Bound states of a network with five attractive vertices and two leads

The wires are AB, AC, AD, FG, FH, HI of length 1; BE, CE, DF, FI, GJ, HJ of length 2. Half-infinite leads start at B and H. A continuous ψ has the energy ∫ψ′² + Σαψ(vertex)², with α = −1 at F; α = −1/2 at C, E, I and J; α = 0 at A, B and H; α = 1 at D; α = 3 at G. Count the levels λ = −κ² below the continuum, and bound them.

Bounds on λ and κ are rounded outwards (lower ones down, upper ones up), and for the supersolution κ coth κℓ is rounded down and κ/sinh κℓ up. Percentages and factors come from the printed bounds, and are rounded up.

For given vertex values, named after the vertices, the least energy is approached with ψ linear on the wires and nearly constant on the leads:

3A² + 3B²/2 + C² + 5D²/2 + E²/2 + 2F² + 9G²/2 + 5H²/2 + I² + J²/2 − 2AB − 2AC − 2AD − BE − CE − DF − 2FG − 2FH − FI − GJ − 2HI − HJ
= (3/2)(B − 2A/3 − E/3)² + (C − A − E/2)² + (1/12)(E − 10A)² − 7(A + D/7)² + (37/14)(D − 7F/37)² + (9/2)(G − 2F/9 − J/9)² + (I − F/2 − H)² + (1909/1332)(F − 1998H/1909 − 148J/1909)² − (267/3818)(H + 2353J/267)² + (3133/534)J².

With two negative squares, there are exactly two negative levels.

Cutting every wire at its midpoint lowers all levels, and forcing ψ = 0 at a vertex's neighbours raises the lowest. Either way, each attractive vertex is left at the centre of a star, whose κ solves one equation.

vertex | cut star | pinned star
C, I | κ[tanh(κ/2) + tanh(κ)] = 1/2, κ ≤ 0.602 | unbound: Σ1/ℓ = 3/2 ≥ 1/2
E, J | κ[2 tanh(κ)] = 1/2, κ ≤ 0.522 | unbound: Σ1/ℓ = 1 ≥ 1/2
F | κ[2 tanh(κ/2) + 2 tanh(κ)] = 1, κ ≤ 0.602 | unbound: Σ1/ℓ = 3 ≥ 1

So λ₁ ≥ −0.363. No pinned star binds, though the network does.

For given vertex values, the least energy plus κ²∫ψ² is a quadratic form. Its matrix Q has the diagonal α + κ×(leads) + Σκ coth κℓ and the off-diagonals −κ/sinh κℓ. At κ = 0.34, (κ coth κℓ, κ/sinh κℓ) is (1.038, 0.981) for ℓ = 1; (0.574, 0.464) for ℓ = 2. Rounded down and applied to (26, 25, 44, 13, 50, 15, 5, 13, 18, 13), Q gives

A: 3.114×26 − 0.981×(25 + 44 + 13) = 0.522
B: 1.952×25 − 0.981×26 − 0.464×50 = 0.094
C: 1.112×44 − 0.981×26 − 0.464×50 = 0.222
D: 2.612×13 − 0.981×26 − 0.464×15 = 1.49
E: 0.648×50 − 0.464×(25 + 44) = 0.384
F: 2.224×15 − 0.464×(13 + 18) − 0.981×(5 + 13) = 1.318
G: 4.612×5 − 0.981×15 − 0.464×13 = 2.313
H: 2.990×13 − 0.981×(15 + 18) − 0.464×13 = 0.465
I: 1.112×18 − 0.464×15 − 0.981×13 = 0.303
J: 0.648×13 − 0.464×(5 + 13) = 0.072

Such a positive vector with no negative row (a supersolution) makes Q positive semidefinite, so λ₁ ≥ −0.1156. In general Q has one negative pivot for each level below −κ². Take the pivots from A to J.

At κ = 0.327 they are 3.11, 1.62, 0.734, 2.05, 0.018, 1.71, 4.04, 2.33, 0.248, 0.038, and at 0.326 the negative one is J's −0.068, so −0.10693 ≤ λ₁ ≤ −0.10627.
At κ = 0.245 they are 3.06, 1.48, 0.670, 1.94, −0.188, 2.06, 4.08, 2.29, 0.256, 7.7×10⁻⁵, and at 0.244 the negative ones are E's −0.19 and J's −0.0050, so −0.06003 ≤ λ₂ ≤ −0.05953.

Against those upper bounds, κ² of the deepest cut stars overstates the binding energies by at most a factor of 3.5 and a factor of 6.1, and the supersolution, with κ set just above the numerical ground state's, overstates the first by at most 8.8%.